Thermal correlation of the spin-½ XYZ model on the chain of linked triangles at T = 10

The infinite chain of linked triangles has sites A, B and C in each cell (x). The bonds are A–B, A–C, A–C(−1), B–C and their translates, where a bare letter means cell 0. Each site has Pauli matrices X, Y, Z, and H is the sum of −XᵢXⱼ + 2 YᵢYⱼ − 4 ZᵢZⱼ over bonds. Bound ⟨Z₁Z₂⟩, where spin 1 is on A and spin 2 is on B, in any equilibrium state at temperature T = 10 that has all of H's symmetries.

Bounds are rounded outwards (lower ones down, upper ones up), unless marked "about". Gaps come from the printed numbers.

In equilibrium no local operator a can lower the free energy, which gives the energy–entropy balance ⟨a†[H,a]⟩/T ≥ ⟨a†a⟩ ln(⟨a†a⟩/⟨aa†⟩). The right side is convex, and so at least its tangent (1 + t)⟨a†a⟩ − c⟨aa†⟩ whenever c ≥ eᵗ.

Number the nearby sites 3 = C, 4 = C(−1). Then [H, X₁] = −4iZ₁Y₂ − 8iY₁Z₂ − 4iZ₁Y₃ − 8iY₁Z₃ − 4iZ₁Y₄ − 8iY₁Z₄ and [H, Z₁] = 2iY₁X₂ + 4iX₁Y₂ + 2iY₁X₃ + 4iX₁Y₃ + 2iY₁X₄ + 4iX₁Y₄, and so on. Symmetry, with complex conjugation, reduces the averages needed below to m₁ = ⟨Z₁Z₂⟩, m₂ = ⟨Y₁Y₂⟩, m₃ = ⟨X₁X₂⟩, m₄ = ⟨Y₁Y₃⟩, m₅ = ⟨Z₁Z₃⟩, m₆ = ⟨X₁X₃⟩, m₇ = ⟨Y₁Y₄⟩ and m₈ = ⟨X₁X₄⟩. Each inequality is scaled to whole numbers.

For a lower bound:
a = X₂ has ⟨a†a⟩ = 1, ⟨aa†⟩ = 1 and ⟨a†[H,a]⟩ = 16m₁ − 8m₂, and with t = 0, c = 1 gives 2m₁ − m₂ ≥ 0.
a = −iY₂ has ⟨a†a⟩ = 1, ⟨aa†⟩ = 1 and ⟨a†[H,a]⟩ = 16m₁ + 4m₃, and with t = 0, c = 1 gives 4m₁ + m₃ ≥ 0.
The positive operator (1 − X₂X₃)(1 + Y₂Y₃) gives 1 + m₁ + m₂ − m₃ ≥ 0.
Added with weights 1, 1, 1, these make 1 + 7m₁ ≥ 0. So m₁ ≥ −1/7.

For an upper bound:
a = −iY₂ + Z₁X₂ has ⟨a†a⟩ = 2 + 2m₁, ⟨aa†⟩ = 2 − 2m₁ and ⟨a†[H,a]⟩ = 16 + 32m₁ − 8m₂ + 6m₃ − 4m₄ + 16m₅ + 2m₆ − 4m₇ + 2m₈, and with t = 2, c = 15/2 gives 53 − 89m₁ − 4m₂ + 3m₃ − 2m₄ + 8m₅ + m₆ − 2m₇ + m₈ ≥ 0.
The positive operator (1 + Y₂Y₃)(1 + Y₁Y₃) gives 1 + 2m₂ + m₄ ≥ 0.
Added with weights 1, 2, these make 55 − 89m₁ + 3m₃ + 8m₅ + m₆ − 2m₇ + m₈ ≥ 0. As no m exceeds 1 in size, m₁ ≤ 70/89, about 0.787.

Imposing this for every a on k connected sites, at 12 equally spaced t up to ±2.2, with stationarity and positive density matrices on k + 1 sites, is a semidefinite program. Gaps are relative to a 14-site cluster's uncertified 0.49.
k | shapes of k sites | unknown averages | m₁ ≥ | m₁ ≤ | gap | time
1 | 2 | 9 | −0.153 | 1.000 | 235% | 0.7 s
2 | 3 | 15 | 0.201 | 0.689 | 99.6% | 0.6 s
3 | 3 | 114 | 0.305 | 0.599 | 60% | 4 s

At k = 3, the range is [−0.966, 0.966] without the balance inequalities, [0.285, 0.955] with only the negative t, [0.212, 0.599] with only the positive t, and [0.292, 0.609] with four t up to ±1.8. Leaving out stationarity gives [0.299, 0.601]. At other temperatures, with the t spaced to suit, it is [0.101, 0.119] at T = 40, [0.190, 0.272] at T = 20, [0.396, 0.919] at T = 5 and [0.526, 0.955] at T = 5/2.